Raising a lower bound with batches of operators: 7 electrons in 6 orbitals of the radical [S]=[GeH] with its S–Ge bond stretched to 2.90 Å

The radical GeHS (SMILES [S]=[GeH]), with its S–Ge bond stretched from 2.10 to 2.90 Å. It lies in the xy plane. We keep 7 electrons in 6 atom-centred combinations of ROHF/def2-SVP orbitals of the doublet, and freeze the other 42. They are 1 = s(Ge), 2 = p(S→Ge), 3 = p(Ge→S), 4 = pz(S), 5 = p(S), 6 = pz(Ge).

Let a_p and b_p remove an up and a down electron from orbital p, and E_pq = a_p†a_q + b_p†b_q. Then H = Σ h_pq E_pq + ½ Σ (pq|rs) (E_pq E_rs − δ_qr E_ps) is defined by these rounded integrals, with h_pq = h_qp and (pq|rs) = (qp|rs) = (rs|pq). Any others are set to zero. That can drop small repulsion integrals, apart from their mean field, which we add to h. With that and the rounding, this H is only a model of the active space. Energies are in millihartree.
h11 = −1921, h22 = −2381, h33 = −1782, h44 = −2232, h55 = −2239, h66 = −1631, h12 = −6, h13 = −206, h15 = 14, h23 = −134, h25 = 10, h35 = 10, h46 = −20
(11|11) = 439, (11|22) = 191, (11|33) = 360, (11|44) = 165, (11|55) = 165, (11|66) = 361, (22|22) = 508, (22|33) = 239, (22|44) = 425, (22|55) = 427, (22|66) = 193, (33|33) = 380, (33|44) = 199, (33|55) = 199, (33|66) = 326, (44|44) = 468, (44|55) = 418, (44|66) = 170, (55|55) = 474, (55|66) = 168, (66|66) = 363
(12|12) = 2, (13|13) = 66, (16|16) = 73, (23|23) = 8, (24|24) = 32, (25|25) = 32, (36|36) = 23, (45|45) = 26
(11|12) = 3, (11|13) = −7, (11|23) = −6, (11|25) = −3, (11|35) = −3, (11|46) = −4, (22|12) = −9, (22|13) = 42, (22|23) = 14, (33|12) = 5, (33|13) = 27, (33|23) = 9, (44|12) = −9, (44|13) = 32, (44|23) = 5, (44|25) = −2, (55|12) = −10, (55|13) = 32, (55|23) = 4, (55|25) = −2, (66|12) = 3, (66|13) = 9, (66|46) = −3
(12|13) = −6, (13|23) = 13, (13|25) = −2, (13|46) = 4, (14|16) = −2, (16|24) = 4, (16|34) = 4, (16|36) = 9, (23|46) = 2, (24|36) = 5, (34|36) = 2

E₀ is the lowest energy of this finite-basis H for 7 electrons with total spin 1/2. ⟨H⟩ is linear in the moments γ_pq = ⟨E_pq⟩ and Γ(pq|rs) = ⟨E_pq E_rs⟩ − δ_qr γ_ps, the spin-free one- and two-electron reduced density matrices (RDMs). As H is real, we can take the state to be real, with γ_pq = γ_qp and Γ(pq|rs) = Γ(rs|pq) = Γ(qp|sr). Minimizing ⟨H⟩ over all values of the moments that meet a chosen set of necessary conditions is a semidefinite program, and gives a lower bound (the variational 2-RDM method, or bootstrap).

Our operators are the excitations E_pq, the triplet excitations M_pq = √6 b_p†a_q, the singlet pairs S_pq = b_q a_p + b_p a_q, the triplet pairs T_pq = √6 a_q a_p, the hole pairs S† and T†, and c_p = √2 a_p and c†. The square roots only clear fractions. Averaging a state over all directions of its spin leaves γ and Γ unchanged, so we always do so, for trial states too. Then γ and Γ determine the averages of our operators' products, through ⟨a_p†a_q⟩ = γ_pq/2, ⟨a_p†b_r†b_s a_q⟩ = [2Γ(pq|rs) + Γ(ps|rq)]/6 and ⟨a_p†a_r†a_s a_q⟩ = [Γ(pq|rs) − Γ(ps|rq)]/6, and the same with a and b exchanged.

The N-representability conditions that we impose are:
- Sum rules, two for the number of electrons and one for the total spin: Σ γ_pp = 7, Σ_r Γ(pq|rr) = 6γ_pq and Σ Γ(pq|qp) = −12.
- The square O†O has ⟨O†O⟩ ≥ 0 for every real combination O of the operators in a chosen basis, so that their moment matrix ⟨A†B⟩ is positive semidefinite. It has a block for each type of operator, and the constant 1 counts as type E. Complete blocks give the P (S, T), Q (S†, T†) and G (E, M) conditions.

For a cubic operator O, the three-body terms cancel in the anticommutator {O†, O} = O†O + OO†, which we take as its square. So ⟨{O†, O}⟩ ≥ 0 is one more condition on the same moments (Erdahl). Cubic operators in the basis get blocks of their own, with entries ⟨{A†, B}⟩. The blocks Ec and Ma hold the products E_pq c_r (spin 1/2) and M_pq a_r (spin 3/2), and if complete they give the T2 condition. Sc and Ta hold S_pq c_r (spin 1/2) and T_pq a_r (spin 3/2), and give T1. Not all are independent, as S_pq c_r + S_qr c_p + S_rp c_q = 0.

This H is small enough to diagonalize, so we do that first. To make a trial state, we take the main kets of the exact lowest state, and optimize and round their amplitudes. This trial state, which we don't normalize, gives an upper bound. In its kets, pq creates the singlet pair a_p†b_q† + a_q†b_p†, pp creates a_p†b_p†, and a lone p creates a_p†.
ψ = 200|11 22 44 5⟩ + 189|11 23 44 5⟩ + 92|11 22 46 5⟩ + 69|11 33 44 5⟩ + 38|11 23 46 5⟩ + 29|11 25 44 3⟩ − 26|23 44 66 5⟩ − 25|22 44 66 5⟩ + 20|11 22 45 6⟩ − 20|22 33 44 5⟩ − 12|12 33 44 5⟩ − 9|22 33 46 5⟩ − 9|33 44 66 5⟩ + 8|11 22 66 5⟩ − 8|13 22 44 5⟩ + 8|23 44 55 1⟩ + 7|11 33 46 5⟩ + 7|13 22 46 5⟩ + 6|11 23 45 6⟩ + 6|33 44 55 1⟩ + 5|22 44 55 1⟩ + 5|22 46 55 1⟩ − 5|25 33 44 1⟩ − 4|11 22 33 5⟩ + 4|11 25 46 3⟩ − 4|15 22 44 3⟩ − 4|25 44 66 3⟩ + 3|11 24 36 5⟩ − 3|12 33 46 5⟩ + 3|23 46 55 1⟩ + 2|11 23 66 5⟩ − 2|12 44 66 5⟩ + 2|13 22 45 6⟩
Its energy is U ≈ −9098.770, and its correlation energy, counted from the determinant of its most occupied natural orbitals, is 37. The orbitals hold 1.96, 1.39, 0.62, 1.85, 1.00 and 0.18 electrons. By the gap we mean U minus the lower bound, and by a gain or loss a rise or fall of the lower bound. We also use E₀ to judge our progress and decide when to stop.

We start with every linear and quadratic operator in the basis. The bound is then −9111.94.

For a large molecule, one solve for each operator is too slow, so here we add batches of up to 6. A candidate is an operator or small group that would give its block a negative eigenvalue at the minimizer, and its square is that of the lowest eigenvector. In each round we shortlist up to 80 candidates, by cheap estimates that use ψ. Choices are made before rounding, and ties or very near ties are broken arbitrarily. Gains, losses and computed bounds follow from the rounded gaps, so a very small gain or loss shows as zero. Moments, matrix entries, weights and other diagnostics are each rounded from unrounded values, so they can disagree in the last digits, or show as zero when small. Numbers are computed in floating point unless they are called proved. Proved bounds are rounded outwards, and the windows between them come from the printed numbers, as do percentages. By the minimizer we mean the optimal moments, taken near their analytic centre if they aren't unique.

If a square averages to −v at the minimizer, forcing it up to zero should raise the bound by about kv²/2, where k is its stiffness. A new operator often gains more than that, since it allows other squares too. One extra solve gives the stiffness of every square: 1/k = gᵀ(∇²Φ)⁻¹g, where g is the gradient of that average with respect to the independent moments, and Φ = −μ Σ log det is the interior-point solver's barrier, summed over the blocks and scalar inequalities, at the central path's point with μ = gap/200.

Candidates can overlap, if they push the minimizer the same way. With C_ij = g_iᵀ(∇²Φ)⁻¹g_j, the overlap of two is C_ij/√(C_ii C_jj), and a batch's joint estimate is the maximum of w·v − wᵀCw/2 over weights w ≥ 0. We fill batches in several ways: by violation per operator, by estimate per operator, by whatever adds most to the joint estimate per operator, and by estimate within each of the two most promising blocks, if that gives a full batch that is new. To offset the factors √6, we divide the violations in blocks Ma and Ta by 1.5 before comparing them. We then solve again for each batch and keep the best. The gains of single candidates and pairs are shown only for comparison, and the pairs are mostly those with the lowest and highest overlaps.

The dual solution is a certificate: it writes ⟨H⟩ as the bound plus nonnegative terms, such as weighted squares. A term's slack is its value in ψ, so the slacks add up to the gap and show where the bound, or ψ, falls short. In a tight certificate, an operator's square can therefore have a large weight only if the operator nearly annihilates ψ. A certificate's split into squares isn't unique, so squares that we quote in different places can come from different splits.

Round 1. The gap is 13.17.
Slack in each block or other part of the certificate, leaving out any that rounds to zero: E 6.6, M 1.9, S 0.6, S† 3.5, T† 0.6.
Terms with most slack, taking at most one from each block: the square of E11 + 0.91 E66 + 0.89 E33 − 2.79 + … with weight 184 has 3.2; the square of S11† + 0.21 S33† + 0.17 S66† + 0.16 S12† + … with weight 75 has 1.4.
The off-diagonal moments that lower the minimizer's energy most, relative to ψ, are Γ(16|61) = −0.22 (−0.14 in ψ; coefficient 73 in ⟨H⟩, counting every term with this moment), Γ(13|13) = −0.16 (−0.09 in ψ; coefficient 66 in ⟨H⟩), Γ(25|52) = −0.92 (−0.82 in ψ; coefficient 32 in ⟨H⟩) and γ13 = 0.034 (0.029 in ψ; coefficient −412 in ⟨H⟩).
The candidates in any of the batches:
add | lowest eigenvector of the enlarged matrix | eigenvalue −v | eigenvector's square in ψ | k | kv²/2 | gain
S11c2, S11c3, S22c3 | 0.9 S22c3 − 0.3 S11c3 + 0.2 S11c2 | −0.059 | 0.040 | 180 | 0.31 | 0.37
S11c2, S11c3, S22c3, S66c3 | 0.8 S22c3 − 0.4 S11c3 + 0.3 S11c2 − 0.1 S66c3 | −0.10 | 0.055 | 190 | 1.0 | 0.93
S26c1, S36c1 | S36c1 − 0.2 S26c1 | −0.059 | 0.0083 | 510 | 0.89 | 0.63
S36c1 | S36c1 | −0.039 | 0.029 | 350 | 0.27 | 0.26
S66c1 | S66c1 | −0.086 | 0.045 | 150 | 0.55 | 0.60
T12a3 | T12a3 | −0.013 | 0.023 | 240 | 0.02 | 0.02
T12a4, T12a6, T13a6 | 0.8 T13a6 − 0.6 T12a6 + 0.1 T12a4 | −0.052 | 0.019 | 260 | 0.35 | 0.50
T12a4, T12a6, T13a6, T35a6 | 0.8 T13a6 − 0.6 T12a6 + 0.1 T12a4 + 0.1 T35a6 | −0.072 | 0.019 | 290 | 0.75 | 0.99
T12a6, T13a6, T35a6 | 0.9 T13a6 − 0.4 T12a6 + 0.1 T35a6 | −0.035 | 0.011 | 320 | 0.20 | 0.29
T23a5 | T23a5 | −0.0028 | 0.020 | 200 | <0.01 | 0.00
Some pairs of them:
one | other | overlap | gain from both
S11c2, S11c3, S22c3 | T12a3 | 0.45 | 0.37
S11c2, S11c3, S22c3, S66c3 | T12a3 | 0.50 | 0.93
S26c1, S36c1 | S66c1 | 0.14 | 1.33
S26c1, S36c1 | T12a6, T13a6, T35a6 | −0.21 | 1.14
The batches:
filled by | candidates | sum of estimates | joint estimate | gain
most violated | S66c1; S36c1; S11c2, S11c3, S22c3, S66c3 | 1.82 | 1.3 | 1.55
highest estimates | S66c1; S26c1, S36c1; T12a4, T12a6, T13a6 | 1.79 | 1.5 | 1.48
best joint estimate | S66c1; S26c1, S36c1; T12a6, T13a6, T35a6 | 1.64 | 1.6 | 1.59
block Sc only | S66c1; S26c1, S36c1; S11c2, S11c3, S22c3 | 1.75 | 1.4 | 1.58
block Ta only | T12a4, T12a6, T13a6, T35a6; T12a3; T23a5 | 0.77 | 0.83 | 1.02
We keep S26c1, S36c1, S66c1, T12a6, T13a6 and T35a6. To see why S36c1 and S26c1 go together, note that S36c1|11 23 46 5⟩ = S26c1|11 22 46 5⟩ and S36c1|11 24 36 5⟩ = −2 S26c1|11 22 46 5⟩. In ψ, |11 23 46 5⟩, |11 24 36 5⟩ and |11 22 46 5⟩ have amplitudes 38, 3 and 92, so they cancel in S36c1 − 0.35 S26c1. Its square averages to 0.0074 in ψ, against 0.029 for S36c1 alone. The new certificate has S26c1 in the square of S36c1 − 0.19 S26c1, with weight 22, and its cross terms with S26c1 supply −8.5 of the coefficient −12 of Γ(11|23) in ⟨H⟩.

Round 2. The gap is 11.58.
The candidates in any of the batches:
add | eigenvector | −v | in ψ | k | kv²/2 | gain
E52c3, E53c2 | 0.9 E52c3 − 0.5 E53c2 | −0.041 | 0.021 | 110 | 0.09 | 0.11
S12c6, S16c3 | 0.9 S16c3 + 0.3 S12c6 + 0.3 S26c1 − 0.1 S36c1 | −0.038 | 0.0068 | 1100 | 0.79 | 0.86
S23c1, S33c1 | 0.8 S66c1 − 0.6 S33c1 + 0.2 S23c1 | −0.072 | 0.020 | 160 | 0.41 | 0.70
S36c5 | S36c1 − 0.2 S26c1 − 0.09 S36c5 | −0.0092 | 0.0076 | 3400 | 0.14 | 0.19
S66c5 | S66c1 − 0.08 S66c5 | −0.018 | 0.045 | 710 | 0.12 | 0.18
T12a3 | T12a3 | −0.014 | 0.023 | 170 | 0.02 | 0.01
T12a4 | 0.8 T13a6 − 0.6 T12a6 + 0.1 T12a4 + 0.1 T35a6 | −0.032 | 0.028 | 550 | 0.28 | 0.38
T13a4 | 0.8 T12a6 − 0.5 T13a6 − 0.3 T13a4 − 0.1 T35a6 | −0.016 | 0.025 | 390 | 0.05 | 0.10
T15a6 | 0.9 T13a6 − 0.4 T12a6 + 0.1 T35a6 − 0.05 T15a6 | −0.00061 | 0.013 | 2300 | <0.01 | 0.00
T23a4 | 0.9 T13a6 − 0.4 T12a6 + 0.1 T35a6 − 0.1 T23a4 | −0.00023 | 0.012 | 1900 | <0.01 | 0.00
T25a6 | 0.9 T13a6 − 0.4 T12a6 + 0.1 T35a6 + 0.03 T25a6 | −0.00051 | 0.013 | 2700 | <0.01 | 0.00
Some pairs of them:
one | other | overlap | gain from both
S12c6, S16c3 | S66c5 | −0.24 | 1.11
S12c6, S16c3 | T23a4 | 0.05 | 0.86
T15a6 | T25a6 | 0.90 | 0.01
T23a4 | T25a6 | 0.81 | 0.00
The batches:
filled by | candidates | sum of estimates | joint estimate | gain
most violated | S23c1, S33c1; T12a4; E52c3, E53c2; S66c5 | 0.90 | 0.86 | 1.33
highest estimates | S12c6, S16c3; T12a4; S23c1, S33c1; S36c5 | 1.62 | 1.6 | 2.08
best joint estimate | S12c6, S16c3; S66c5; T12a4; S23c1, S33c1 | 1.60 | 1.6 | 2.03
block Sc only | S12c6, S16c3; S23c1, S33c1; S36c5; S66c5 | 1.46 | 1.5 | 2.06
block Ta only | T12a4; T13a4; T12a3; T15a6; T25a6; T23a4 | 0.35 | 0.30 | 0.50
We keep S12c6, S16c3, S23c1, S33c1, S36c5 and T12a4. Note that S33c1|11 33 44 5⟩ = S23c1|11 23 44 5⟩. These kets have amplitudes 69 and 189 in ψ, so they cancel in S33c1 − 0.37 S23c1. Its square averages to 0.090 in ψ, against 0.35 for S33c1 alone. The new certificate has S23c1 in the square of S66c1 − 0.57 S33c1 + 0.22 S23c1, with weight 11, and its cross terms with S23c1 supply −5.6 of the coefficient −12 of Γ(11|23) in ⟨H⟩.

Round 3. The gap is 9.50.
Slack by part: E 4.2, M 1.4, S 0.4, S† 2.0, T† 0.5, Sc 0.7, Ta 0.3.
Terms with most slack: the square of E11 + 0.95 E66 + 0.92 E33 − 2.7 + … with weight 122 has 1.4; the square of S25† + 0.45 S11† + 0.38 S35† + 0.17 S22† + … with weight 27 has 0.9; the square of M11 − 0.72 M33 + 0.48 M21 + 0.34 M31 + … with weight 16 has 0.8.
The candidates in any of the batches:
add | eigenvector | −v | in ψ | k | kv²/2 | gain
E52c3, E53c2 | 0.9 E52c3 − 0.5 E53c2 | −0.058 | 0.020 | 89 | 0.15 | 0.18
S11c2, S11c3, S22c1, S22c3 | 0.9 S22c3 + 0.3 S66c1 + 0.2 S23c1 − 0.2 S11c3 + … | −0.057 | 0.023 | 270 | 0.44 | 0.58
S11c4 | 0.9 S16c3 + 0.3 S26c1 + 0.3 S12c6 + 0.03 S11c4 + … | −0.0059 | 0.010 | 4700 | 0.08 | 0.16
S11c6 | 0.9 S16c3 + 0.3 S12c6 + 0.2 S26c1 + 0.1 S11c6 + … | −0.010 | 0.0091 | 2700 | 0.14 | 0.33
S16c4 | 0.8 S66c1 − 0.5 S33c1 + 0.3 S16c4 + 0.2 S23c1 | −0.015 | 0.014 | 370 | 0.04 | 0.11
S25c3, S35c2 | 0.9 S25c3 − 0.5 S35c2 + … | −0.049 | 0.020 | 120 | 0.14 | 0.20
S35c6 | 0.9 S16c3 + 0.3 S12c6 + 0.3 S26c1 + 0.08 S35c6 + … | −0.0080 | 0.0060 | 3700 | 0.12 | 0.22
S56c2 | 0.9 S16c3 + 0.3 S12c6 + 0.2 S26c1 + 0.06 S56c2 + … | −0.0023 | 0.0053 | 18000 | 0.05 | 0.08
S56c3 | 0.9 S16c3 + 0.3 S12c6 + 0.3 S26c1 − 0.08 S56c3 + … | −0.0080 | 0.0061 | 3600 | 0.12 | 0.22
S66c5 | 0.9 S66c1 − 0.4 S33c1 + 0.2 S23c1 − 0.07 S66c5 | −0.016 | 0.021 | 920 | 0.12 | 0.18
T13a4 | 0.6 T13a6 − 0.6 T13a4 + 0.5 T12a6 + 0.1 T12a4 + … | −0.021 | 0.022 | 280 | 0.06 | 0.08
Some pairs of them:
one | other | overlap | gain from both
S16c4 | S25c3, S35c2 | −0.16 | 0.36
S25c3, S35c2 | S66c5 | 0.05 | 0.36
S35c6 | S56c2 | 0.69 | 0.22
S35c6 | S56c3 | 1.00 | 0.22
The batches:
filled by | candidates | sum of estimates | joint estimate | gain
most violated | E52c3, E53c2; S25c3, S35c2; S66c5; S16c4 | 0.45 | 0.36 | 0.62
highest estimates | S11c6; S35c6; S56c3; S66c5; S11c4; T13a4 | 0.64 | 0.39 | 0.95
best joint estimate | S11c6; S66c5; S11c2, S11c3, S22c1, S22c3 | 0.70 | 0.67 | 1.11
block Sc only | S11c6; S35c6; S56c3; S66c5; S11c4; S56c2 | 0.63 | 0.33 | 0.89
We keep S11c2, S11c3, S11c6, S22c1, S22c3 and S66c5. The new certificate has S11c2 in the square of S22c3 + 0.56 S66c1 + 0.22 S23c1 − 0.18 S11c3 + 0.16 S11c2 + …, with weight 10, and its cross terms with S11c2 supply −2.3 of the coefficient −12 of Γ(11|23) in ⟨H⟩.

Round 4. The gap is 8.39.
Off the diagonal, the energy is lowered most by Γ(25|52) = −0.90 (−0.82 in ψ; coefficient 32 in ⟨H⟩), Γ(16|61) = −0.18 (−0.14 in ψ; coefficient 73 in ⟨H⟩) and γ46 = 0.50 (0.45 in ψ; coefficient −40 in ⟨H⟩).
The candidates in any of the batches:
add | eigenvector | −v | in ψ | k | kv²/2 | gain
E52c3, E53c2 | 0.9 E52c3 − 0.5 E53c2 | −0.057 | 0.021 | 81 | 0.13 | 0.15
M22a3, M32a3, M53a5 | 0.8 M22a3 − 0.6 M32a3 + 0.1 M53a5 | −0.030 | 0.032 | 250 | 0.11 | 0.10
M44a6, M55a6, M64a6 | M64a6 − 0.3 M44a6 + 0.09 M55a6 | −0.040 | 0.019 | 63 | 0.05 | 0.08
S14c6 | 0.8 S66c1 − 0.5 S33c1 + 0.3 S14c6 + 0.2 S23c1 + … | −0.020 | 0.014 | 310 | 0.06 | 0.15
S25c3, S35c2 | 0.9 S25c3 − 0.5 S35c2 + 0.09 S22c3 − 0.04 S23c1 + … | −0.059 | 0.021 | 100 | 0.17 | 0.21
S33c2 | 0.7 S33c2 − 0.5 S66c1 + 0.3 S33c1 − 0.3 S23c1 + … | −0.021 | 0.019 | 490 | 0.11 | 0.20
S35c6 | 0.9 S16c3 + 0.3 S12c6 + 0.3 S26c1 + 0.08 S35c6 + … | −0.0081 | 0.0055 | 3900 | 0.13 | 0.26
S56c3 | 0.9 S16c3 + 0.3 S12c6 + 0.3 S26c1 − 0.08 S56c3 + … | −0.0082 | 0.0057 | 3800 | 0.13 | 0.26
S66c2 | 0.7 S22c3 + 0.6 S66c1 − 0.2 S11c3 + 0.1 S66c2 + … | −0.015 | 0.021 | 1100 | 0.12 | 0.19
Some pairs of them:
one | other | overlap | gain from both
E52c3, E53c2 | S25c3, S35c2 | 0.36 | 0.26
M22a3, M32a3, M53a5 | M44a6, M55a6, M64a6 | −0.24 | 0.25
S35c6 | S56c3 | 1.00 | 0.26
The batches:
filled by | candidates | sum of estimates | joint estimate | gain
most violated | S25c3, S35c2; E52c3, E53c2; S33c2; S14c6 | 0.47 | 0.47 | 0.65
highest estimates | S35c6; S56c3; S66c2; S33c2; S25c3, S35c2 | 0.66 | 0.65 | 0.93
best joint estimate | S35c6; S66c2; S33c2; S25c3, S35c2; S14c6 | 0.59 | 0.77 | 1.15
block Ma only | M22a3, M32a3, M53a5; M44a6, M55a6, M64a6 | 0.16 | 0.22 | 0.25
We keep S14c6, S25c3, S33c2, S35c2, S35c6 and S66c2.

Round 5. The gap is 7.24.
The candidates in any of the batches:
add | eigenvector | −v | in ψ | k | kv²/2 | gain
E52c3, E53c2 | 0.9 E52c3 − 0.5 E53c2 | −0.039 | 0.023 | 84 | 0.06 | 0.07
M22a5, M33a5 | 0.8 M33a5 + 0.6 M22a5 | −0.026 | 0.0093 | 170 | 0.06 | 0.07
M44a6, M55a6, M64a6 | 0.9 M64a6 − 0.3 M44a6 + 0.09 M55a6 | −0.035 | 0.018 | 97 | 0.06 | 0.10
M52a3 | M52a3 | −0.0054 | 0.020 | 170 | <0.01 | 0.00
S11c4 | 0.9 S36c1 + 0.2 S11c6 − 0.2 S26c1 − 0.07 S11c4 + … | −0.0068 | 0.013 | 1600 | 0.04 | 0.13
S12c4 | 0.8 S16c3 + 0.5 S12c6 + 0.4 S36c1 − 0.08 S12c4 + … | −0.0040 | 0.0053 | 6200 | 0.05 | 0.15
S14c2 | 0.8 S16c3 + 0.5 S12c6 + 0.4 S26c1 + 0.07 S14c2 + … | −0.0037 | 0.0047 | 11000 | 0.08 | 0.16
S15c3 | 0.9 S25c3 − 0.4 S35c2 − 0.1 S15c3 − 0.07 S22c3 + … | −0.013 | 0.028 | 370 | 0.03 | 0.07
S23c6 | 0.7 S36c1 + 0.7 S16c3 + 0.2 S12c6 − 0.03 S23c6 + … | −0.0016 | 0.0038 | 33000 | 0.04 | 0.08
S24c6 | 0.6 S66c1 − 0.6 S33c2 + 0.3 S25c3 + 0.2 S24c6 + … | −0.0058 | 0.015 | 1300 | 0.02 | 0.08
S26c3 | 0.9 S16c3 + 0.4 S36c1 + 0.3 S12c6 + 0.06 S26c3 + … | −0.0017 | 0.0040 | 29000 | 0.04 | 0.09
S36c2 | 0.9 S36c1 + 0.3 S16c3 + 0.1 S12c6 + 0.07 S36c2 + … | −0.0020 | 0.0042 | 23000 | 0.05 | 0.08
S55c1 | 0.7 S66c1 − 0.5 S33c1 − 0.4 S55c1 + 0.3 S23c1 + … | −0.057 | 0.0088 | 17 | 0.03 | 0.08
S55c2 | 0.7 S33c2 + 0.6 S22c3 + 0.3 S55c2 + 0.2 S33c1 + … | −0.031 | 0.010 | 46 | 0.02 | 0.06
S55c3 | 0.8 S33c2 + 0.4 S22c3 + 0.3 S55c3 − 0.3 S25c3 + … | −0.017 | 0.011 | 110 | 0.02 | 0.05
S66c3 | 0.8 S66c1 + 0.3 S33c2 + 0.3 S66c2 + 0.2 S66c3 + … | −0.012 | 0.011 | 470 | 0.03 | 0.04
T13a4 | 0.8 T13a6 − 0.5 T13a4 + 0.2 T12a6 + 0.1 T12a4 + … | −0.020 | 0.012 | 430 | 0.09 | 0.12
Some pairs of them:
one | other | overlap | gain from both
M22a5, M33a5 | M44a6, M55a6, M64a6 | −0.32 | 0.27
S23c6 | S36c2 | 0.86 | 0.19
S55c2 | S55c3 | 0.87 | 0.07
S55c3 | T13a4 | 0.00 | 0.17
The batches:
filled by | candidates | sum of estimates | joint estimate | gain
most violated | S55c1; S55c2; E52c3, E53c2; S55c3; S15c3 | 0.16 | 0.12 | 0.28
highest estimates | T13a4; S14c2; S12c4; S36c2; S26c3; S23c6 | 0.35 | 0.24 | 0.54
best joint estimate | T13a4; S14c2; S66c3; S23c6; S11c4; S24c6 | 0.30 | 0.40 | 0.91
block Ma only | M22a5, M33a5; M44a6, M55a6, M64a6; M52a3 | 0.12 | 0.17 | 0.30
block Sc only | S14c2; S12c4; S36c2; S26c3; S23c6; S11c4 | 0.30 | 0.16 | 0.62
We keep S11c4, S14c2, S23c6, S24c6, S66c3 and T13a4. The new certificate has S11c4 in the square of S36c1 + 0.7 S16c3 + 0.32 S12c6 + 0.2 S11c6 − 0.03 S11c4 + …, with weight 46, and its cross terms with S11c4 supply −2.6 of the coefficient −8 of Γ(11|46) in ⟨H⟩.

Round 6. The gap is 6.33.
Slack by part: E 1.9, M 0.8, S 0.2, S† 1.5, T† 0.6, Sc 1.1, Ta 0.2.
The candidates in any of the batches:
add | eigenvector | −v | in ψ | k | kv²/2 | gain
E52c3, E53c2 | 0.9 E52c3 − 0.5 E53c2 | −0.038 | 0.022 | 81 | 0.06 | 0.08
M22a3, M32a3, M53a5 | 0.7 M22a3 − 0.7 M32a3 + 0.1 M53a5 | −0.024 | 0.030 | 270 | 0.08 | 0.09
M22a5, M33a5 | 0.8 M33a5 + 0.6 M22a5 | −0.033 | 0.0091 | 180 | 0.10 | 0.12
M52a3 | M52a3 | −0.0071 | 0.020 | 180 | <0.01 | 0.01
S13c2 | 0.7 S13c2 − 0.5 S25c3 − 0.3 S22c3 + 0.3 S23c1 + … | −0.012 | 0.016 | 400 | 0.03 | 0.05
S26c3 | 0.6 S36c1 − 0.5 S26c3 − 0.4 S16c3 − 0.3 S26c1 + … | −0.0072 | 0.0044 | 1800 | 0.05 | 0.13
S33c6 | 0.8 S16c3 + 0.4 S12c6 + 0.4 S26c1 − 0.08 S33c6 + … | −0.0023 | 0.0042 | 17000 | 0.04 | 0.10
S36c2 | 0.6 S36c1 + 0.5 S36c2 − 0.4 S16c3 − 0.3 S26c1 + … | −0.0073 | 0.0046 | 1800 | 0.05 | 0.13
S44c2 | 0.9 S22c3 + 0.3 S24c6 − 0.2 S11c3 + 0.07 S44c2 + … | −0.0090 | 0.022 | 810 | 0.03 | 0.07
S44c3 | 0.6 S22c3 + 0.6 S24c6 + 0.3 S66c1 + 0.2 S44c3 + … | −0.017 | 0.031 | 580 | 0.08 | 0.14
S55c1 | 0.8 S66c1 − 0.4 S55c1 − 0.4 S33c1 + 0.2 S23c1 + … | −0.060 | 0.0040 | 16 | 0.03 | 0.07
S55c2 | 0.6 S33c2 + 0.6 S22c3 + 0.3 S55c2 + 0.2 S33c1 + … | −0.033 | 0.0092 | 46 | 0.03 | 0.06
S55c3 | 0.7 S33c2 + 0.4 S22c3 − 0.3 S25c3 + 0.3 S55c3 + … | −0.021 | 0.010 | 130 | 0.03 | 0.07
T23a6 | 0.8 T13a6 + 0.5 T23a6 − 0.2 T12a6 − 0.1 T13a4 + … | −0.014 | 0.0075 | 670 | 0.07 | 0.14
Some pairs of them:
one | other | overlap | gain from both
M22a3, M32a3, M53a5 | S44c2 | −0.26 | 0.19
S26c3 | S36c2 | 1.00 | 0.13
S26c3 | T23a6 | 0.49 | 0.20
S55c2 | S55c3 | 0.88 | 0.08
The batches:
filled by | candidates | sum of estimates | joint estimate | gain
most violated | S55c1; S55c2; S55c3; E52c3, E53c2; S44c3 | 0.23 | 0.17 | 0.33
highest estimates | S44c3; T23a6; M22a5, M33a5; S36c2; S26c3 | 0.35 | 0.36 | 0.61
best joint estimate | S44c3; T23a6; M22a5, M33a5; S13c2; S33c6 | 0.32 | 0.46 | 0.78
block Sc only | S44c3; S36c2; S26c3; S33c6; S44c2; S13c2 | 0.28 | 0.22 | 0.54
block Ma only | M22a5, M33a5; M22a3, M32a3, M53a5; M52a3 | 0.18 | 0.11 | 0.16
We keep M22a5, M33a5, S13c2, S33c6, S44c3 and T23a6. Note that M33a5|11 23 44 5⟩ = −M22a5|11 23 44 5⟩ and M33a5|11 25 44 3⟩ = M22a5|11 23 44 5⟩. In ψ, |11 23 44 5⟩ and |11 25 44 3⟩ have amplitudes 189 and 29, so they cancel in M33a5 + 0.85 M22a5. Its square averages to 0.011 in ψ, against 1.3 for M33a5 alone. The new certificate has M22a5 in the square of M33a5 + 0.82 M22a5, with weight 6.7.

Round 7. The gap is 5.55.
Terms with most slack: the square of E33 + 0.87 E66 + 0.85 E11 − 2.57 + … with weight 124 has 0.7; the square of S22c3 + 0.96 S66c1 + 0.91 S24c6 − 0.55 S13c2 + … with weight 5.9 has 0.5; the square of S25† + 0.86 S11† + 0.55 S55† + 0.35 S35† + … with weight 11 has 0.43.
The candidates in any of the batches:
add | eigenvector | −v | in ψ | k | kv²/2 | gain
E52c3, E53c2 | 0.9 E52c3 − 0.5 E53c2 | −0.034 | 0.020 | 110 | 0.06 | 0.07
M41a6, M51a5 | M41a6 + 0.09 M51a5 + … | −0.018 | 0.044 | 100 | 0.02 | 0.02
M44a6, M55a6, M64a6 | M64a6 − 0.2 M44a6 + 0.1 M55a6 | −0.044 | 0.022 | 92 | 0.09 | 0.13
M52a3 | 0.7 M33a5 + 0.6 M22a5 − 0.4 M52a3 | −0.0039 | 0.012 | 1600 | 0.01 | 0.04
S15c3 | 0.8 S25c3 − 0.4 S35c2 − 0.2 S13c2 − 0.2 S15c3 + … | −0.015 | 0.027 | 550 | 0.06 | 0.11
S22c6 | 0.8 S16c3 + 0.4 S36c1 + 0.4 S12c6 + 0.05 S22c6 + … | −0.0013 | 0.0021 | 42000 | 0.04 | 0.08
S23c4 | 0.7 S16c3 + 0.6 S36c1 + 0.3 S12c6 + 0.022 S23c4 + … | −0.00074 | 0.0029 | 120000 | 0.03 | 0.06
S34c2 | 0.7 S36c1 + 0.6 S16c3 + 0.3 S12c6 − 0.05 S34c2 + … | −0.00089 | 0.0032 | 71000 | 0.03 | 0.07
S46c3 | 0.7 S22c3 − 0.4 S46c3 + 0.3 S24c6 + 0.3 S13c2 + … | −0.019 | 0.020 | 300 | 0.05 | 0.15
S55c1 | 0.8 S66c1 − 0.4 S55c1 − 0.4 S33c1 + 0.2 S23c1 + … | −0.057 | 0.0049 | 16 | 0.03 | 0.08
S55c2 | 0.6 S33c2 + 0.6 S22c3 + 0.3 S55c2 − 0.2 S25c3 + … | −0.028 | 0.011 | 60 | 0.02 | 0.09
S55c3 | 0.8 S33c2 − 0.4 S25c3 + 0.3 S22c3 + 0.3 S55c3 + … | −0.022 | 0.014 | 140 | 0.03 | 0.10
Some pairs of them:
one | other | overlap | gain from both
M41a6, M51a5 | S15c3 | −0.15 | 0.13
S22c6 | S55c2 | −0.03 | 0.16
S23c4 | S34c2 | 0.91 | 0.09
S55c2 | S55c3 | 0.86 | 0.11
The batches:
filled by | candidates | sum of estimates | joint estimate | gain
most violated | S55c1; S55c2; S55c3; S46c3; E52c3, E53c2 | 0.19 | 0.16 | 0.35
highest estimates | S15c3; S46c3; S55c3; S22c6; S23c4; S34c2 | 0.24 | 0.20 | 0.54
best joint estimate | S15c3; S46c3; S55c3; E52c3, E53c2; S22c6 | 0.24 | 0.29 | 0.55
block Ma only | M44a6, M55a6, M64a6; M52a3; M41a6, M51a5 | 0.12 | 0.11 | 0.17
We keep E52c3, E53c2, S15c3, S22c6, S46c3 and S55c3. Note that E52c3|11 23 44 5⟩ = E53c2|11 23 44 5⟩ and E52c3|11 25 44 3⟩ = −2 E53c2|11 23 44 5⟩. In ψ, |11 23 44 5⟩ and |11 25 44 3⟩ have amplitudes 189 and 29, so they cancel in E52c3 − 0.69 E53c2. Its square averages to 0.033 in ψ, against 0.31 for E52c3 alone. The new certificate has E53c2 in the square of E52c3 − 0.54 E53c2, with weight 2.8.

Round 8. The gap is 5.00.
The candidates in any of the batches:
add | eigenvector | −v | in ψ | k | kv²/2 | gain
M44a5, M65a6 | 0.6 M33a5 + 0.6 M65a6 + 0.5 M22a5 − 0.4 M44a5 | −0.013 | 0.0066 | 88 | 0.01 | 0.04
M44a6, M55a6, M64a6 | M64a6 − 0.2 M44a6 + 0.1 M55a6 | −0.051 | 0.020 | 82 | 0.11 | 0.17
M53a5 | 0.8 M33a5 + 0.6 M22a5 + 0.03 M53a5 | −0.0020 | 0.010 | 2400 | <0.01 | 0.02
M55a6, M64a6 | M64a6 + 0.09 M55a6 | −0.041 | 0.021 | 75 | 0.06 | 0.11
S13c4 | 0.6 S16c3 − 0.4 S12c6 + 0.4 S13c4 + 0.4 S11c6 + … | −0.016 | 0.024 | 290 | 0.04 | 0.14
S14c3 | 0.8 S16c3 − 0.4 S14c3 − 0.3 S26c1 − 0.3 S12c6 + … | −0.012 | 0.010 | 670 | 0.05 | 0.11
S16c4 | 0.7 S14c6 − 0.6 S16c4 + 0.3 S66c1 − 0.3 S24c6 + … | −0.022 | 0.017 | 75 | 0.02 | 0.07
S16c4, S45c6, S56c4 | 0.5 S45c6 + 0.5 S14c6 − 0.5 S16c4 − 0.3 S56c4 + … | −0.053 | 0.024 | 67 | 0.09 | 0.19
S33c5 | 0.6 S22c3 + 0.5 S66c1 + 0.4 S33c2 + 0.07 S33c5 + … | −0.0067 | 0.017 | 930 | 0.02 | 0.08
S44c6 | 0.8 S44c6 − 0.5 S11c6 − 0.2 S33c6 + 0.2 S11c4 + … | −0.034 | 0.075 | 60 | 0.03 | 0.06
S46c2 | 0.5 S46c2 − 0.5 S22c3 − 0.4 S66c1 − 0.4 S44c3 + … | −0.011 | 0.045 | 380 | 0.02 | 0.07
Some pairs of them:
one | other | overlap | gain from both
M44a6, M55a6, M64a6 | S16c4 | 0.53 | 0.17
M55a6, M64a6 | S16c4 | 0.53 | 0.13
M55a6, M64a6 | S46c2 | −0.39 | 0.20
S44c6 | S46c2 | 0.17 | 0.12
The batches:
filled by | candidates | sum of estimates | joint estimate | gain
most violated | S44c6; S16c4; S13c4; M55a6, M64a6; S14c3 | 0.20 | 0.11 | 0.32
highest estimates | S14c3; S13c4; M44a6, M55a6, M64a6; S44c6 | 0.23 | 0.15 | 0.32
best joint estimate | S14c3; M44a6, M55a6, M64a6; S46c2; S33c5 | 0.20 | 0.21 | 0.36
block Sc only | S14c3; S13c4; S44c6; S16c4, S45c6, S56c4 | 0.21 | 0.15 | 0.39
block Ma only | M44a6, M55a6, M64a6; M53a5; M44a5, M65a6 | 0.12 | 0.12 | 0.19
We keep S13c4, S14c3, S16c4, S44c6, S45c6 and S56c4.

With 48 operators added, the bound is −9103.38 and the gap is 4.61. We stop here to keep the program small.

To judge what completing one block would gain, we can add up kv²/2 over the negative eigenvectors that it would have at the last minimizer:
block | lowest eigenvalue | Σ kv²/2 | gain
Ec | −0.068 | 2.6 | 2.32
Ma | −0.044 | 0.93 | 0.73
Sc | −0.066 | 0.49 | 0.90
Ta | −0.022 | 0.05 | 0.10
Completing every cubic block would leave a gap of 2.040.

Call an orbital full if it holds over 1.5 electrons in ψ, empty if under 0.5, and otherwise half-full. This is what the bound loses when a whole class of operators is taken out of the basis, leaving aside the constant and any linear operators:
block | takes electrons from | puts them into | operators | loss
Ec | half-full, half-full | half-full | 2 | 0.20
Ma | half-full, half-full | half-full | 2 | 0.34
Sc | full, full, half-full | – | 6 | 1.15
Sc | full, full, full | – | 1 | 0.26
Sc | empty, full, full | – | 4 | 0.89
Sc | empty, full, half-full | – | 8 | 4.31
Sc | full, half-full, half-full | – | 5 | 1.03
Sc | half-full, half-full, half-full | – | 5 | 1.16
Sc | empty, half-full, half-full | – | 5 | 1.46
Sc | empty, empty, full | – | 1 | 1.60
Sc | empty, empty, half-full | – | 3 | 0.37
Ta | full, full, half-full | – | 2 | 0.18
Ta | empty, full, half-full | – | 2 | 0.66
Ta | empty, half-full, half-full | – | 2 | 0.38

The sum-of-squares certificate for the conditions that we chose, rounded to rational numbers and verified in exact arithmetic, proves E₀ ≥ −9103.39. These are some of its main squares:
weight | operator | slack
72 | S16c3 + 0.48 S36c1 + 0.33 S12c6 + 0.25 S26c1 + … | 0.21
18 | S66c1 − 0.33 S33c1 + 0.32 S22c3 + 0.26 S23c1 + … | 0.21
17 | T13a6 + 0.38 T23a6 − 0.27 T12a6 − 0.19 T13a4 + … | 0.07
6.9 | M33a5 + 0.83 M22a5 | 0.08
6.4 | S22c3 + 0.88 S24c6 − 0.34 S11c3 + 0.31 S44c3 + … | 0.42
5.7 | S25c3 − 0.55 S35c2 − 0.35 S13c2 − 0.19 S55c3 + … | 0.20
Note that S25c3|11 23 44 5⟩ = S35c2|11 23 44 5⟩ and S25c3|11 25 44 3⟩ = −2 S35c2|11 23 44 5⟩. In ψ, |11 23 44 5⟩ and |11 25 44 3⟩ have amplitudes 189 and 29, so they cancel in S25c3 − 0.69 S35c2. Its square averages to 0.033 in ψ, against 0.31 for S25c3 alone.

With the trial state, we have proved −9103.39 ≤ E₀ ≤ −9098.77, a window of 4.62, or 12% of ψ's correlation energy. Our earlier diagonalization gave E₀ ≈ −9099.05, so the lower bound is off by 4.34 and the upper by 0.28.